Five protons in the 0h11/2 shell with a Gaussian force: bounds on the ground state

Five protons occupy one j = 11/2 orbit, a finite basis of 12 states, as in the simplest model of ¹⁵¹Tm on a ¹⁴⁶Gd core. In MeV,
H = −2 n₀ − 0.42 n₂ − 0.22 n₄ − 0.14 n₆ − 0.08 n₈ − 0.04 n₁₀,
where n_J counts the pairs of angular momentum J = 0, 2, …, 10. The pair energies come, scaled and rounded, from an attraction ∝ exp(−r²/μ²) in even partial waves, and a repulsion half as strong in odd ones, with μ = 0.5 in units of the oscillator length. Bound E, the lowest of the 49 levels with any total spin I.

Bounds are rounded outwards (lower ones down, upper ones up), and the certificate's collected terms down. Gaps and percentages come from the printed numbers.

⟨H⟩ depends only on the mean n_J ≥ 0, so minimizing it under any conditions that every state obeys bounds E from below. There are 5·4/2 = 10 pairs, so E ≥ 10·(−2) = −20. That minimum has n₀ = 10.

The square of the rank-k multipole operator (k = 1, …, 11) can't be negative. Recoupled into pairs, it is G_k = 5 + 2 Σ R_k(J) n_J ≥ 0, with R_k(J) = −12{11/2 11/2 J; 11/2 11/2 k} (a 6j symbol). With v particles unpaired (the seniority), the quasi-spin Casimir gives n₀ = (5 − v)(9 − v)/24. The levels divide into 1 with v = 1, 14 with v = 3 and 34 with v = 5, so n₀ ≤ 4/3.

Of these 12 inequalities the minimum violates seven. Each step imposes the violated one that raises the bound most. Only the closest runners-up are named, and bounds come from the unrounded minima.
1. G₁₁ = 5 − (58786 n₀ + 35530 n₂ + 10659 n₄ + 1463 n₆ + 77 n₈ + n₁₀)/29393 is −15 there. Imposing G₁₁ ≥ 0 gives E ≥ −5.694, at n₀ ≈ 2.31 and n₆ ≈ 7.69. In its place, n₀ ≤ 4/3 would give −6.307, G₅ (which was −15) would give −10.399 and G₃ (which was −15) would give −10.410.
2. Imposing n₀ ≤ 4/3 gives E ≥ −4.367, at n₀ = 4/3, n₄ ≈ 6.08 and n₆ ≈ 2.59. In its place, G₉ (which was −5.6) would give −5.283, G₁ (which was −6.0) would give −5.584 and G₅ (which was −4.8) would give −5.620.
3. G₁ = 5 − (286 n₀ + 262 n₂ + 206 n₄ + 118 n₆ − 2 n₈ − 154 n₁₀)/143 is −8.56 there. Imposing G₁ ≥ 0 gives E ≥ −4.034, at n₀ = 4/3, n₂ ≈ 1.79, n₆ ≈ 3.40 and n₁₀ ≈ 3.48. In its place, G₉ (which was −0.35) would give −4.343.
4. G₅ = 5 − (14586 n₀ − 102 n₂ − 5695 n₄ + 4953 n₆ − 2445 n₈ + 4851 n₁₀)/7293 is −2.3 there. Imposing G₅ ≥ 0 gives E ≥ −4.013, at n₀ = 4/3, n₂ ≈ 1.33, n₄ ≈ 1.77, n₆ ≈ 1.77 and n₁₀ ≈ 3.81.
5. G₃ = 5 − (6006 n₀ + 3198 n₂ − 1058 n₄ − 2730 n₆ + 294 n₈ + 2574 n₁₀)/3003 is −0.12 there. Imposing G₃ ≥ 0 gives E ≥ −4.003, at n₀ = 4/3, n₂ ≈ 1.28, n₄ ≈ 1.79, n₆ ≈ 1.81 and n₁₀ ≈ 3.79.
Now all 12 hold, and G₁₁ is no longer tight. For a certificate, subtract the conditions with rounded multipliers, collect terms, and give all 10 pairs the lowest coefficient:
H ≥ H − 1.41 (4/3 − n₀) − 0.132 G₁ − 0.0339 G₅ − 0.0862 G₃
≥ −3.14050 − 0.08580 n₀ − 0.08684 n₂ − 0.08669 n₄ − 0.08642 n₆ − 0.08478 n₈ − 0.08572 n₁₀
≥ −3.14050 − 10·0.08684 ≥ −4.009. The unrounded certificate, which isn't printed, proves the stronger −4.003.
Leaving out one group at a time, the linear program falls to −6.177 without the odd-rank G_k and to −4.766 without seniority, and can spare the even-rank G_k.

Trial states in this sector bound E from above. The best vector in 49 determinants (8 ms), with n_J ≈ 1.33, 0.67, 1.20, 1.73, 2.26, 2.80, gives E ≤ −3.746. (The state of seniority 1 does as well, to three decimals.) The best vector's excess of 0.263 MeV over −4.009 comes from the certificate's terms (multiplier times value in the unrounded state), led by 0.132·1.00 for G₁ (50%), 0.0862·1.00 for G₃ (33%) and 0.0339·1.00 for G₅ (13%).

For O of the form a†a†a† (T1) or a†a†a (T2), the three-body terms of O†O + OO† ≥ 0 cancel, which leaves 28 matrix conditions on the n_J, of size ≤ 6. Step 5 violates 15, above all T2 at rank 5/2. That one implies −67 n₀ + 22 n₂ + 83 n₄ + 18 n₆ + 151 n₈ − 86 n₁₀ ≥ 0, where step 5 has −206, and this cut alone gives −4.001. With all 28, a minimum (uncertified) has n_J ≈ 1.33, 1.23, 1.16, 1.78, 1.68, 2.82.
conditions | E ≥ | gap | time
sum rules | −20.000 | 733% | <1 ms
linear program | −4.003 | 12% | <1 ms
+ T1 | −4.002 | 12% | 20 ms
+ T2 | −3.935 | 8.5% | 50 ms
Gaps to the upper bound are shares of the 2.216 MeV of binding below −1.530, the mean energy of all states. So −3.935 ≤ E ≤ −3.746 MeV, with the lower bound from the T2 row, whose own certificate isn't printed.

Adding ⟨H⟩ ≤ −3.74 and extremizing each n_J encloses its mean in the true lowest state.
J | linear program | + T1, T2
0 | 1.14 to 1.34 | 1.20 to 1.34
2 | 0.00 to 2.09 | 0.16 to 1.50
4 | 0.00 to 4.32 | 0.00 to 3.09
6 | 0.00 to 3.28 | 1.04 to 2.67
8 | 0.00 to 5.41 | 0.84 to 4.85
10 | 0.75 to 4.55 | 0.99 to 3.57
An average state has n₀ = 5/33, so the lowest one has at least 7.9 times as many J = 0 pairs.